OHe⁹⁺ at a bond length of 0.1: a moment bootstrap for the energy, and which identities to add

An electron moves around two fixed nuclei on the z axis: A, of charge 8, at z = −0.05, and B, of charge 2, at z = 0.05. Its distances are a from A and b from B. E is the ground-state energy. In atomic units, without the constant Coulomb energy between A and B,
  H = −∇²/2 + V, with V = −8/a − 2/b.
A large variational calculation gives E ≈ −45.7273 (computed), and the continuum starts at 0. The task is to prove a lower bound without a basis set.

The configurations are |a − b| ≤ 0.1 ≤ a + b. Let c = (a² + b² − 0.01)/(2ab), the cosine of the angle between the directions to A and B. The lowest state is unique and has no nodes, so it is a function of a and b. With Δ = ∇²,
  |∇a|² = 1, |∇b|² = 1, ∇a·∇b = c, Δa = 2/a, Δb = 2/b.

Let ψ be the lowest state, ⟨X⟩ the mean of X with weight |ψ|², and g = ∇ ln ψ. For any function f, ⟨f(H − E)⟩ = 0, which after integrating by parts reads
  ⟨f|g|²/2 + f(V − E) − Δf/4⟩ = 0.
For any vector field Y, integrating by parts gives
  ⟨Y·g + div Y/2⟩ = 0,
where div(h∇v) = ∇h·∇v + hΔv. Here Y and ∇f must stay bounded near the charges, have no jumps, and grow at most like a power, so that no boundary term is left. The bootstrap keeps a few of these identities, forgets that they come from a wave function, and allows any probability distribution of the configuration and of g that satisfies them. The bound is the lowest energy of any allowed distribution. An identity that this distribution already satisfies can't improve it alone. One that it violates may not either, if other distributions tie with it. To prove a bound, add the identities with multipliers, so that f and Y become sums. Completing the square in g gives
  ⟨f(V − E) − Δf/4 + div Y/2 − |Y|²/(2f)⟩ ≤ 0, provided that f ≥ 0.
So if the function in these brackets is nowhere negative with E₀ in place of E, then (E − E₀)⟨f⟩ ≥ 0, and E ≥ E₀. “Proved” means that this was verified rigorously for all configurations by Bernstein subdivision. Proved bounds are rounded down, and the gaps and their percentages come from the bounds and E as printed. Limits are for ε → 0⁺, and a vanishing probability can still add to a mean that is large there. The distributions are rounded, so they meet even the kept identities only to within about 3% of their terms.

Each round scans a list of 30 simple identities for single additions, taking each f with its matching Y. It also looks for groups, by adding all the identities up to some degree and, if they gain, dropping the least useful in turn. It sets aside additions that gain too little, are numerically doubtful, or would bring more than 6 new identities or 17 in all. Of the rest it keeps the one with the largest estimate of ln(old gap/new gap)/(n + 1), even if another has a better bound. Here n is the number of identities added, and the gap is to the computed E. Any other additions shown are picked afterwards, and only if their bounds are worse and don't nearly tie. The tests on the distributions also come afterwards, and play no part in the choice.

Start with (1), (2) and (3):
  (1) f = 1: ⟨|g|²⟩/2 − 8⟨1/a⟩ − 2⟨1/b⟩ − E = 0.
  (2) Y = ∇a: ⟨∇a·g⟩ + ⟨1/a⟩ = 0.
  (3) Y = ∇b: ⟨∇b·g⟩ + ⟨1/b⟩ = 0.
With f = 1 and Y = 8∇a + 2∇b, E ≥ −50 is proved, which leaves a gap of 4.3 to the computed E.
The allowed distribution with the lowest energy is about this one (computed), which no wave function has:
  probability 1 at a = 0.2, b = 0.3 (on the axis, on the side of A), with g = −8∇a − 2∇b
  probability 6.7ε at a = 0.1 + ε, b = ε (at B), with g = −8∇a − 2∇b
  probability 5ε at a = ε, b = 0.1 + ε (at A), with g = −8∇a − 2∇b

Round 1. Some of the candidate identities, tested on this distribution with E = −50:
  (4) f = b: ⟨b|g|²⟩/2 − ⟨1/b⟩/2 − 2 − 8⟨b/a⟩ − E⟨b⟩ = 0.
    Here the left side is 15.0 − 5.0 − 2.0 − 16.0 + 15.0 ≈ 7.0.
  (5) Y = b∇a: ⟨b∇a·g⟩ + ⟨b/a⟩ + ⟨c⟩/2 = 0.
    Here the left side is −3.00 + 2.00 + 0.50 ≈ −0.50.
  (6) Y = b∇b: ⟨b∇b·g⟩ + 3/2 = 0.
    Here the left side is −3.00 + 1.50 ≈ −1.50.
  (7) Y = a∇a: ⟨a∇a·g⟩ + 3/2 = 0.
    Here the left side is −2.00 + 1.50 ≈ −0.50.
  (8) f = b²: ⟨b²|g|²⟩/2 − 3/2 − 8⟨b²/a⟩ − 2⟨b⟩ − E⟨b²⟩ = 0.
    Here the left side is 4.50 − 1.50 − 4.00 − 0.60 + 4.50 ≈ 2.90.
  (9) Y = b²∇a: ⟨b²∇a·g⟩ + ⟨b²/a⟩ + ⟨bc⟩ = 0.
    Here the left side is −0.900 + 0.500 + 0.300 ≈ −0.100.
  (10) Y = b²∇b: ⟨b²∇b·g⟩ + 2⟨b⟩ = 0.
    Here the left side is −0.900 + 0.600 ≈ −0.300.
  (11) f = a: ⟨a|g|²⟩/2 − ⟨1/a⟩/2 − 8 − 2⟨a/b⟩ − E⟨a⟩ = 0.
    Here the left side is 10.0 − 5.0 − 8.0 − 2.7 + 10.0 ≈ 4.3.
  (12) Y = a∇b: ⟨a∇b·g⟩ + ⟨a/b⟩ + ⟨c⟩/2 = 0.
    Here the left side is −2.00 + 1.34 + 0.50 ≈ −0.16.
Adding identities to those kept so far would give (computed):
  (4), (5), (6) and (7): E ≥ −46.6
  (8), (9) and (10): no gain (meaning under about 1% of what is left to gain)
  (7), (11) and (12): no gain
Keep (4), (5), (6) and (7). Leaving one of them out would give, for example (computed):
  (4), (5) and (6) alone: no gain
  (4), (5) and (7) alone: E ≥ −47.1
With f = 1 + 0.661b and Y = (6.93 − 4.7a + 16b)∇a + (2.654 − 5b)∇b, E ≥ −46.64 is proved, which leaves a gap of 0.91.
The allowed distribution with the lowest energy is about this one (computed), which no wave function has:
  probability 0.67 at a = 0.102, b = 0.139 (on the side of A), with g = −7.94∇a − 1.8∇b
  probability 0.2 at a = 0.166, b = 0.066 (on the axis, on the side of B), with g = −6.9∇a − 2.23∇b
  probability 0.13 at a = 0.44, b = 0.54 (on the axis, on the side of A), with g = −9.95∇a + 0.034∇b
  probability 1.3ε at a = ε, b = 0.1 + ε (at A), with g = −8∇a − 2∇b

Round 2. Some of the candidate identities, tested on this distribution with E = −46.64:
  (11) as above.
    Here the left side is 7.14 − 4.68 − 8.00 − 2.20 + 7.40 ≈ −0.34.
  (12) as above.
    Here the left side is −1.37 + 1.10 + 0.40 ≈ 0.13.
  (13) f = ab: ⟨ab|g|²⟩/2 − ⟨a/b⟩/2 − ⟨b/a⟩/2 − 2⟨a⟩ − 8⟨b⟩ − ⟨c⟩/2 − E⟨ab⟩ = 0.
    Here the left side is 2.02 − 0.55 − 0.64 − 0.32 − 1.41 − 0.40 + 1.99 ≈ 0.69.
  (14) Y = ab∇a: ⟨ab∇a·g⟩ + 3⟨b⟩/2 + ⟨ac⟩/2 = 0.
    Here the left side is −0.414 + 0.265 + 0.069 ≈ −0.080.
  (15) Y = ab∇b: ⟨ab∇b·g⟩ + 3⟨a⟩/2 + ⟨bc⟩/2 = 0.
    Here the left side is −0.396 + 0.238 + 0.074 ≈ −0.084.
Adding identities to those kept so far would give (computed):
  (11) and (12): E ≥ −46.47
  (12), (13), (14) and (15): E ≥ −45.96
Keep (12), (13), (14) and (15). Leaving one of them out would give, for example (computed):
  (12), (13) and (14) alone: E ≥ −46.13
  (13), (14) and (15) alone: E ≥ −46.58
  (12), (13) and (15) alone: E ≥ −46.10
With f = 1 + 0.48b + 0.32ab and Y = (7.532 − 6.7a + 9.2b + 23ab)∇a + (1.684 + 6a − 0.8b − 26ab)∇b, E ≥ −45.98 is proved, which leaves a gap of 0.25.
The allowed distribution with the lowest energy is about this one (computed), which no wave function has:
  probability 0.454 at a = 0.26, b = 0.27 (on the side of A), with g = −8.58∇a − ∇b
  probability 0.42 at a = 0.074, b = 0.113 (on the side of A), with g = −7.82∇a − 1.7∇b
  probability 0.074 at a = 0.054, b = 0.154 (on the axis, on the side of A), with g = −8.15∇a − 1.5∇b
  probability 0.052 at a = 0.13, b = 0.03 (on the axis, on the side of B), with g = −6.92∇a − 2.3∇b

Round 3. Some of the candidate identities, tested on this distribution with E = −45.98:
  (11) as above.
    Here the left side is 7.02 − 4.60 − 8.00 − 1.93 + 7.35 ≈ −0.16.
  (16) f = a²: ⟨a²|g|²⟩/2 − 3/2 − 2⟨a²/b⟩ − 8⟨a⟩ − E⟨a²⟩ = 0.
    Here the left side is 1.53 − 1.50 − 0.33 − 1.28 + 1.57 ≈ −0.01.
  (17) Y = a²∇a: ⟨a²∇a·g⟩ + 2⟨a⟩ = 0.
    Here the left side is −0.322 + 0.320 ≈ −0.002.
  (18) Y = a²∇b: ⟨a²∇b·g⟩ + ⟨a²/b⟩ + ⟨ac⟩ = 0.
    Here the left side is −0.298 + 0.165 + 0.136 ≈ 0.003.
  (9) as above.
    Here the left side is −0.379 + 0.233 + 0.150 ≈ 0.004.
  (10) as above.
    Here the left side is −0.344 + 0.366 ≈ 0.022.
Adding identities to those kept so far would give (computed):
  (11): E ≥ −45.943
  (16), (17) and (18): E ≥ −45.942
  (9): E ≥ −45.947
  (10): E ≥ −45.916
Keep (10). With f = 1 + 0.107b + 0.3ab and Y = (7.694 − 6.55a + 5b + 21ab)∇a + (1.392 + 7a − 1.6b − 27ab + 3.6b²)∇b, E ≥ −45.924 is proved, which leaves a gap of 0.20.
One more round was tried, but did not end in a better proved bound.

With 12 identities, the gap is 4.6% of the first one, and 0.43% of the binding energy.